Sharing out the kinetic energy in H₆⁵⁺ as a piece of the triangular lattice

Nuclei 1–6, each of charge 1, are fixed in the xy plane at (0,1), (1,0), (1,2), (2,1), (4,1) and (6,1), with x in units of 0.6 and y in units of 0.6√3. An electron in ℝ³, at distances r₁, …, r₆ from them, has H = −½Δ − 1/r₁ − … − 1/r₆ in atomic units. How well do fragments of fewer than 6 nuclei bound its ground energy E from below?

Bounds are rounded outwards (lower ones down, upper ones up). Gaps, and the percentages of them closed, come from the printed bounds.

The point group C₂v makes the sites within {2,3} equivalent. The distances are
site | to 1 | to 2 | to 3 | to 4 | to 5 | to 6
1 | 0 | 1.2 | 1.2 | 1.2 | 2.4 | 3.6
2 | 1.2 | 0 | 2.08 | 1.2 | 2.08 | 3.17
4 | 1.2 | 1.2 | 1.2 | 0 | 1.2 | 2.4
5 | 2.4 | 2.08 | 2.08 | 1.2 | 0 | 1.2
6 | 3.6 | 3.17 | 3.17 | 2.4 | 1.2 | 0

If H is an average of Hamiltonians with charges on fewer sites, E is at least the average of their ground energies, since H's ground state is a trial state for each of these fragments. If each fragment's weight is shared among its images under C₂v, it's enough to match the total charges 1 on {1}, 2 on {2,3}, 1 on {4}, 1 on {5} and 1 on {6}. Single atoms do best with charge 6 each and the weights 1/6, 1/3, 1/6, 1/6 and 1/6, which gives E ≥ −18. For more sites, a search with linear programs picks weights, and charges in steps of 0.5. Beyond pairs it skips some sets of sites, favouring the most spread out. Pairs are certified in spheroidal coordinates, larger fragments by Birman–Schwinger.

With nearest-neighbour pairs:
−½Δ − 3/r₁ − 3/r₂ (sites 1.2 apart) ≥ −7.520, weight 1/3
−½Δ − 3/r₂ − 3/r₄ (sites 1.2 apart) ≥ −7.520, weight 1/3
−½Δ − 3/r₅ − 3/r₆ (sites 1.2 apart) ≥ −7.520, weight 1/3
The charges add up: (1/3)(3) = 1 on {1}; (1/3)(3) + (1/3)(3) = 2 on {2,3}; (1/3)(3) = 1 on {4}; (1/3)(3) = 1 on {5}; (1/3)(3) = 1 on {6}. So E ≥ −(1/3)(7.520) − (1/3)(7.520) − (1/3)(7.520) ≥ −7.520.

With all pairs:
−½Δ − 3/r₁ − 3/r₅ (sites 2.4 apart) ≥ −5.794, weight 1/3
−½Δ − 3/r₂ − 3/r₃ (sites 2.08 apart) ≥ −6.034, weight 1/3
−½Δ − 3/r₄ − 3/r₆ (sites 2.4 apart) ≥ −5.794, weight 1/3
The charges add up: (1/3)(3) = 1 on {1}; (1/3)(6) = 2 on {2,3}; (1/3)(3) = 1 on {4}; (1/3)(3) = 1 on {5}; (1/3)(3) = 1 on {6}. So E ≥ −(1/3)(5.794) − (1/3)(6.034) − (1/3)(5.794) ≥ −5.874.

With triples:
−½Δ − 2/r₁ − 2/r₄ − 1/r₅ (sites 1.2, 2.4, 1.2 apart) ≥ −4.685, weight 1/10
−½Δ − 2/r₁ − 2/r₄ − 2.5/r₆ (sites 1.2, 3.6, 2.4 apart) ≥ −4.939, weight 2/5
−½Δ − 2/r₂ − 2/r₃ − 1.5/r₅ (sites 2.08, 2.08, 2.08 apart) ≥ −3.929, weight 1/5
−½Δ − 2/r₂ − 2/r₃ − 2/r₅ ≥ −4.286, weight 3/10
The charges add up: (1/10)(2) + (2/5)(2) = 1 on {1}; (1/5)(4) + (3/10)(4) = 2 on {2,3}; (1/10)(2) + (2/5)(2) = 1 on {4}; (1/10)(1) + (1/5)(1.5) + (3/10)(2) = 1 on {5}; (2/5)(2.5) = 1 on {6}. So E ≥ −(1/10)(4.685) − (2/5)(4.939) − (1/5)(3.929) − (3/10)(4.286) ≥ −4.516.

With quadruples:
−½Δ − 1.5/r₁ − 1.5/r₂ − 1.5/r₃ − 2/r₅ (sites 1.2, 1.2, 2.4, 2.08, 2.08, 2.08 apart) ≥ −4.721, weight 1/3
−½Δ − 1.5/r₁ − 1.5/r₄ − 1/r₅ − 1/r₆ (sites 1.2, 2.4, 3.6, 1.2, 2.4, 1.2 apart) ≥ −3.645, weight 1/3
−½Δ − 1.5/r₂ − 1.5/r₃ − 1.5/r₄ − 2/r₆ (sites 2.08, 1.2, 3.17, 1.2, 3.17, 2.4 apart) ≥ −4.487, weight 1/3
The charges add up: (1/3)(1.5) + (1/3)(1.5) = 1 on {1}; (1/3)(3) + (1/3)(3) = 2 on {2,3}; (1/3)(1.5) + (1/3)(1.5) = 1 on {4}; (1/3)(2) + (1/3)(1) = 1 on {5}; (1/3)(1) + (1/3)(2) = 1 on {6}. So E ≥ −(1/3)(4.721) − (1/3)(3.645) − (1/3)(4.487) ≥ −4.285.

All 6 nuclei together, with 12 Sturmian shells each, give −4.0805 ≤ E ≤ −4.0755 in 2.3 s. Gaps are measured from −4.0755.
fragments | site sets tried | lower | gap/(−E) | previous gap closed | added time
atoms | 5 | −18 | 342% | – | –
nearest-neighbour pairs | 5 | −7.520 | 85% | 75% | 0.1 s
all pairs | 11 | −5.874 | 44% | 48% | 0.3 s
triples | 9 | −4.516 | 11% | 76% | 8.6 s
quadruples | 7 | −4.285 | 5.1% | 52% | 23 s

By weight, the chosen pairs are 2.29 apart, against 1.96 over all 15 pairs. Searching again without one pair and its equivalents takes −5.874 to −6.256 for {2,3}, −6.256 for {4,6} and −6.126 for {1,5}. The pair bound lets each fragment choose its own state, with these uncertified moments:
state | ⟨−½Δ⟩ | ⟨1/r⟩ at 1 | ⟨1/r⟩ at 2,3 | ⟨1/r⟩ at 4 | ⟨1/r⟩ at 5 | ⟨1/r⟩ at 6
{1,5}, charges 3, 3 | 4.30 | 1.68 | – | – | 1.68 | –
{2,3}, charges 3, 3 | 4.17 | – | 1.70 | – | – | –
{4,6}, charges 3, 3 | 4.30 | – | – | 1.68 | – | 1.68
all 6 | 1.2 | 1.00 | 0.881 | 1.35 | 0.726 | 0.392
On average they pay 4.26 of kinetic energy for 10.1 of attraction, where the real state pays 1.2 for 5.3.

The nuclei repel by at least 9.017, so the −7.520 from nearest-neighbour pairs, unlike the atoms' bound, puts this geometry above −0.5, the energy of hydrogen and 5 distant bare nuclei.